A ferromagnet with one antiferromagnetic bond on a triangular prism

For spins ½, Dᵢⱼ = 1/4 − Sᵢ·Sⱼ projects a pair on its singlet. Up to which K is the polarized state, of energy 0, a ground state?
  (a) H = 2D₁₂ + 2D₁₃ + 3D₁₄ + 3D₂₃ + 4D₂₅ + 4D₃₆ + 2D₄₅ + 2D₄₆ − K·D₅₆
  (b) H = 4D₁₂ + 4D₁₃ + 4D₂₃ + D₂₅ + D₃₆ + 4D₄₅ + 4D₄₆ + 4D₅₆ − K·D₁₄

Bounds are rounded outwards (lower ones down, upper ones up).

(a) By the octopus inequality of Caputo, Liggett and Richthammer, a star of positive couplings obeys Σᵢ JᵢDₖᵢ ≥ Σ JᵢJⱼDᵢⱼ/ΣJ, summed over the pairs of its ends, just as a star of conductances equals a mesh. Remove sites 1, 2, 3 and 4 in turn:
  2D₁₂ + 2D₁₃ + 3D₁₄ ≥ (4/7)D₂₃ + (6/7)D₂₄ + (6/7)D₃₄, making (25/7)D₂₃
  (25/7)D₂₃ + (6/7)D₂₄ + 4D₂₅ ≥ (150/413)D₃₄ + (100/59)D₃₅ + (24/59)D₄₅, making (72/59)D₃₄ and (142/59)D₄₅
  (72/59)D₃₄ + (100/59)D₃₅ + 4D₃₆ ≥ (300/1003)D₄₅ + (12/17)D₄₆ + (50/51)D₅₆, making (46/17)D₄₅ and (46/17)D₄₆
  (46/17)D₄₅ + (46/17)D₄₆ ≥ (23/17)D₅₆, making (7/3)D₅₆
So H ≥ (7/3 − K)D₅₆, whatever the number of flipped spins.

One flipped spin with amplitudes cᵢ has 2⟨ψ|Dᵢⱼ|ψ⟩ = (cᵢ − cⱼ)². Take the network's voltages, in reverse order: c₅ = 6, c₆ = 0,
  c₄ = (c₅ + c₆)/2 = 3
  c₃ = (59c₆ + 18c₄ + 25c₅)/102 = 2
  c₂ = (25c₃ + 28c₅ + 6c₄)/59 = 4
  c₁ = (2c₂ + 2c₃ + 3c₄)/7 = 3
Then 2⟨ψ|H|ψ⟩ = 2·1² + 2·1² + 3·2² + 4·2² + 4·2² + 2·3² + 2·3² − 6²K = 84 − 36K. The threshold is exactly K = 7/3 ≈ 2.3333.

Subtracting the mean of c leaves this unchanged, and makes the squared norm 74 − 18²/6 = 20. At K = 3, then, the ground-state energy is at least 7/3 − 3 = −2/3 ≥ −0.6667 and at most (84 − 108)/(2·20) = −3/5 = −0.6. Numerically (uncertified) it is −0.606.

(b) Remove sites 2, 3, 5 and 6 in turn:
  4D₁₂ + 4D₂₃ + D₂₅ ≥ (16/9)D₁₃ + (4/9)D₁₅ + (4/9)D₃₅, making (52/9)D₁₃
  (52/9)D₁₃ + (4/9)D₃₅ + D₃₆ ≥ (16/45)D₁₅ + (4/5)D₁₆ + (4/65)D₅₆, making (4/5)D₁₅ and (264/65)D₅₆
  (4/5)D₁₅ + 4D₄₅ + (264/65)D₅₆ ≥ (13/36)D₁₄ + (11/30)D₁₆ + (11/6)D₄₆, making (7/6)D₁₆ and (35/6)D₄₆
  (7/6)D₁₆ + (35/6)D₄₆ ≥ (35/36)D₁₄, making (4/3)D₁₄
So H ≥ (4/3 − K)D₁₄.

The voltages are c₁ = 6, c₄ = 0,
  c₆ = (5c₄ + c₁)/6 = 1
  c₅ = (65c₄ + 66c₆ + 13c₁)/144 = 1
  c₃ = (52c₁ + 9c₆ + 4c₅)/65 = 5
  c₂ = (4c₁ + 4c₃ + c₅)/9 = 5
Then 2⟨ψ|H|ψ⟩ = 4·1² + 4·1² + 4² + 4² + 4·1² + 4·1² − 6²K = 48 − 36K. The threshold is exactly K = 4/3 ≈ 1.3333.

The squared norm becomes 88 − 18²/6 = 34. At K = 2, then, the ground-state energy is at least 4/3 − 2 = −2/3 ≥ −0.6667 and at most (48 − 72)/(2·34) = −6/17 ≤ −0.3529. Numerically it is −0.372.